Anisotropic chiral Rabi model: lowest level of a sector

A doublet (σz = ±1, σ₊ = σ₋† = |↑⟩⟨↓|) couples to untruncated oscillators a and b. In units of a's quantum,
H = a†a + 1.5b†b + 0.4(aσ₊ + a†σ₋) + (b†σ₊ + bσ₋).
Enclose the lowest energy E among the states that H connects to |0,0,↓⟩ (no quanta in a, none in b).

Bounds, which may include a small safety margin, are rounded outwards (lower ones down, upper ones up). Gaps, misses and percentage errors come from the printed numbers.

aσ₊ annihilates |0,0,↓⟩, and b†σ₊ and a†σ₋ alternately generate |0,0,↓⟩, |0,1,↑⟩, |1,1,↓⟩, |1,2,↑⟩, |2,2,↓⟩, …. In this chain d(n) = ⟨n|H|n⟩ and β(n) = ⟨n−1|H|n⟩², counting sites from 0.
|j,j,↓⟩: d(2j) = j + 1.5j = 2.5j, β(2j) = 0.16j.
|j,j+1,↑⟩: d(2j+1) = j + 1.5(j+1) = 2.5j + 1.5, β(2j+1) = j+1.
Thus d = 0, 1.5, 2.5, 4, 5, 6.5, 7.5, 9, … and β = 0, 1, 0.16, 2, 0.32, 3, 0.48, 4, ….

For any weight q > 0, a link can lower the energy by at most qψ(n)² + (β/q)ψ(n−1)², by a completed square. So H ≥ diag R, with R(n) = d(n) − q(n) − β(n+1)/q(n+1) and q(0) = 0. The weights q(2j) = 2.5j and q(2j+1) = 2(j+1) give
R(2j) = 2.5j − 2.5j − 0.5 = −0.5,
R(2j+1) = 2.5j + 1.5 − 2(j+1) − 0.064 = 0.5j − 0.564.
So R = −0.5, −0.564, −0.5, −0.064, −0.5, … and E ≥ R(1) = −0.564.

Now keep sites 0 to 3 exact. For the tail, q(2j) = 2j and q(2j+1) = 2(j+1) give
R(2j) = 2.5j − 2j − 0.5 = 0.5j − 0.5,
R(2j+1) = 2.5j + 1.5 − 2(j+1) − 0.08 = 0.5j − 0.58.
Beyond site 3, R(n) ≥ R(5) = 0.42 ≥ x = −0.514, so there the pivots of H − x, eliminated inwards by p(n) = d(n) − x − β(n+1)/p(n+1), are at least q(n). From q(4) = 4, rounding down:
p(3): 4.514 − 0.32/4 → 4.434
p(2): 3.014 − 2/4.434 → 2.562
p(1): 2.014 − 0.16/2.562 → 1.951
p(0): 0.514 − 1/1.951 → 0.001
All are positive, so E ≥ −0.514. The state ψ = (50, −26, 4, −1) has Σψ² = 3193 and Σdψ² = 1014 + 40 + 4 = 1058, and the links subtract 2(1300√1 + 104√0.16 + 4√2) ≥ 2694.5, so ⟨H⟩ ≤ (1058 − 2694.5)/3193 ≤ −0.512.

The coupling lowers the level by S = d(0) − E ≈ 0.513. Each row is a separate certificate, whose pivots keep more digits than the worked ones.
last site kept | lower (pivots) | upper (chain cut there) | gap/S | time
1 | −0.517 | −0.499 | 0.035 | 3 ms
2 | −0.5130 | −0.5108 | 0.0043 | 3 ms
3 | −0.512746 | −0.512705 | 8.0e-5 | 4 ms
4 | −0.5127376 | −0.5127346 | 5.8e-6 | 2 ms
5 | −0.512737167 | −0.512737135 | 6.2e-8 | 3 ms

The bound −0.564 misses by 10% of S, of which 99.44% is ⟨R⟩ − R(1) and 0.56% the dropped squares. Uncertified, ⟨a†a⟩ ≈ 0.00556, ⟨b†b⟩ ≈ 0.213 and ⟨σz⟩ ≈ −0.585.

Second-order perturbation theory about site 0 gives 0 − 1/1.5 ≈ −0.667, which is too low by 30% of S. Fourth order adds (1/1.5²)(1/1.5 − 0.16/2.5) ≈ 0.268, and the sum, −0.399, is too high by 22% of S.

With the couplings scaled by λ, new round weights, and the miss and S taken from each row's upper bound:
λ | bound from the least R | E | its miss/S
0.25 | −0.05000 | [−0.04068, −0.04067] | 23%
0.5 | −0.2000 | [−0.1528, −0.1527] | 31%
1.5 | −1.125 | [−0.968, −0.967] | 16%
2 | −1.600 | [−1.475, −1.474] | 8.5%
3 | −3.600 | [−2.620, −2.619] | 37%